Concavity in a coupling for hard-core bosons on a graph of six sites and eight bonds

The bonds ⟨ij⟩ are 1–2, 1–3, 2–4, 3–4, 3–5, 3–6, 4–5, 4–6. N bosons, at most one to a site, have H = Σ [V nᵢnⱼ − t(bᵢ†bⱼ + bⱼ†bᵢ)]. Bound the lowest eigenvalue E(V) over the whole range given, and at its midpoint the ground-state mean O of dH/dV, which is Σ nᵢnⱼ.
  (a) N = 4; t = 2 on 1–2, 3–4 and 1 elsewhere; −4 ≤ V ≤ 2
  (b) N = 4; t = 2; 1 ≤ V ≤ 5
  (c) N = 4; t = 2; −2 ≤ V ≤ 4

Bounds are rounded outwards (lower ones down, upper ones up). Percentages come from the rounded numbers as printed.

(a) No off-diagonal element is positive, so by Perron–Frobenius some ground state is nonnegative and has every symmetry. Up to the site permutations (5 6) and (1 2)(3 4), the amplitudes (with their weights) are ψ₁ on 111100 (1), ψ₂ on 111010 (4), ψ₃ on 110011 (1), ψ₄ on 101110 (4), ψ₅ on 101011 (2), ψ₆ on 100111 (2), ψ₇ on 001111 (1). The weight w counts the configurations that share an amplitude. H is symmetric for the squared norm Σ wψ², and ⟨H⟩ = Σ wψ(Hψ)/Σ wψ². On the amplitudes, H acts as
  (Hψ)₁ = 4Vψ₁ − 4ψ₂
  (Hψ)₂ = −ψ₁ + (−2 + 3V)ψ₂ − ψ₃ − ψ₄
  (Hψ)₃ = −4ψ₂ + Vψ₃ − 2ψ₆
  (Hψ)₄ = −ψ₂ + (−2 + 4V)ψ₄ − ψ₅ − ψ₆
  (Hψ)₅ = −2ψ₄ + 3Vψ₅ − 4ψ₆
  (Hψ)₆ = −ψ₃ − 2ψ₄ − 4ψ₅ + 2Vψ₆ − ψ₇
  (Hψ)₇ = −2ψ₆ + 5Vψ₇

For any positive ψ, the lowest level is a weighted average of the entry-by-entry ratios Hψ/ψ, as the overlap of ψ with that nonnegative ground state shows. So the least ratio is a lower bound (Barta). Barta's bound at the two ends:
  at V = −4, ψ = (1, 1, 1, 4, 3, 4, 28) gives Hψ = (−20, −20, −16, −80, −60, −81, −568) and E ≥ −142/7 ≥ −20.29
  at V = 2, ψ = (7, 15, 51, 13, 28, 41, 8) gives Hψ = (−4, −11, −40, −6, −22, −33, −2) and E ≥ −33/41 ≥ −0.81
A minimum of linear functions is concave, so in between E lies above the chord through these bounds: E ≥ −7.306 + 3.246V, with its left end kept and its slope rounded down.

The trial state (6, 7, 7, 13, 15, 15, 8) gives
  E ≤ [−168 − 1120 − 406 − 3276 − 2580 − 3030 − 240 + (144 + 588 + 49 + 2704 + 1350 + 900 + 320)V]/(36 + 196 + 49 + 676 + 450 + 450 + 64) = (−10820 + 6055V)/1921,
so −10.552 ≤ E(−1) ≤ −8.78. The midpoint's ground state is a trial state at both ends, so E(midpoint ± s) ≤ E(midpoint) ± sO. Thus (−0.81 + 8.78)/3 ≤ O ≤ (−8.78 + 20.29)/3, or 2.656 ≤ O ≤ 3.837. Numerically (uncertified) E(−1) ≈ −8.786 and O ≈ 3.156, so the range is 37% of |O|.

(b) Now
  (Hψ)₁ = 4Vψ₁ − 8ψ₂
  (Hψ)₂ = −2ψ₁ + (−2 + 3V)ψ₂ − 2ψ₃ − 2ψ₄
  (Hψ)₃ = −8ψ₂ + Vψ₃ − 4ψ₆
  (Hψ)₄ = −2ψ₂ + (−2 + 4V)ψ₄ − 2ψ₅ − 2ψ₆
  (Hψ)₅ = −4ψ₄ + 3Vψ₅ − 4ψ₆
  (Hψ)₆ = −2ψ₃ − 4ψ₄ − 4ψ₅ + 2Vψ₆ − 2ψ₇
  (Hψ)₇ = −4ψ₆ + 5Vψ₇

Barta's bound at the two ends:
  at V = 1, ψ = (19, 24, 47, 21, 25, 37, 14) gives Hψ = (−116, −150, −293, −130, −157, −232, −78) and E ≥ −6.28
  at V = 5, ψ = (6, 13, 60, 6, 9, 23, 4) gives Hψ = (16, 25, 104, 18, 19, 42, 8) and E ≥ 26/15 ≥ 1.73
The chord gives E ≥ −8.2825 + 2.0025V.

The trial state (3, 5, 15, 3, 4, 8, 2) gives
  E ≤ [−120 − 1040 − 1080 − 480 − 352 − 992 − 64 + (36 + 300 + 225 + 144 + 96 + 256 + 20)V]/(9 + 100 + 225 + 36 + 32 + 128 + 4) = (−4128 + 1077V)/534,
so −2.275 ≤ E(3) ≤ −1.67. The ends then give (1.73 + 1.67)/2 ≤ O ≤ (−1.67 + 6.28)/2, or 1.700 ≤ O ≤ 2.305. Numerically E(3) ≈ −1.684 and O ≈ 1.986, so the range is 30% of |O|.

(c) Now
  (Hψ)₁ = 4Vψ₁ − 8ψ₂
  (Hψ)₂ = −2ψ₁ + (−2 + 3V)ψ₂ − 2ψ₃ − 2ψ₄
  (Hψ)₃ = −8ψ₂ + Vψ₃ − 4ψ₆
  (Hψ)₄ = −2ψ₂ + (−2 + 4V)ψ₄ − 2ψ₅ − 2ψ₆
  (Hψ)₅ = −4ψ₄ + 3Vψ₅ − 4ψ₆
  (Hψ)₆ = −2ψ₃ − 4ψ₄ − 4ψ₅ + 2Vψ₆ − 2ψ₇
  (Hψ)₇ = −4ψ₆ + 5Vψ₇

Barta's bound at the two ends:
  at V = −2, ψ = (42, 37, 37, 50, 43, 47, 37) gives Hψ = (−632, −554, −558, −754, −646, −708, −558) and E ≥ −558/37 ≥ −15.09
  at V = 4, ψ = (7, 13, 50, 7, 11, 23, 5) gives Hψ = (8, 2, 4, 4, 12, 2, 8) and E ≥ 0.08
The chord gives E ≥ −10.034 + 2.528V, with its left end kept and its slope rounded down.

The trial state (6, 8, 15, 7, 8, 12, 4) gives
  E ≤ [−384 − 2304 − 1680 − 1960 − 1216 − 2352 − 192 + (144 + 768 + 225 + 784 + 384 + 576 + 80)V]/(36 + 256 + 225 + 196 + 128 + 288 + 16) = (−10088 + 2961V)/1145,
so −7.506 ≤ E(1) ≤ −6.22. The ends then give (0.08 + 6.22)/3 ≤ O ≤ (−6.22 + 15.09)/3, or 2.100 ≤ O ≤ 2.957. Numerically E(1) ≈ −6.229 and O ≈ 2.563, so the range is 33% of |O|.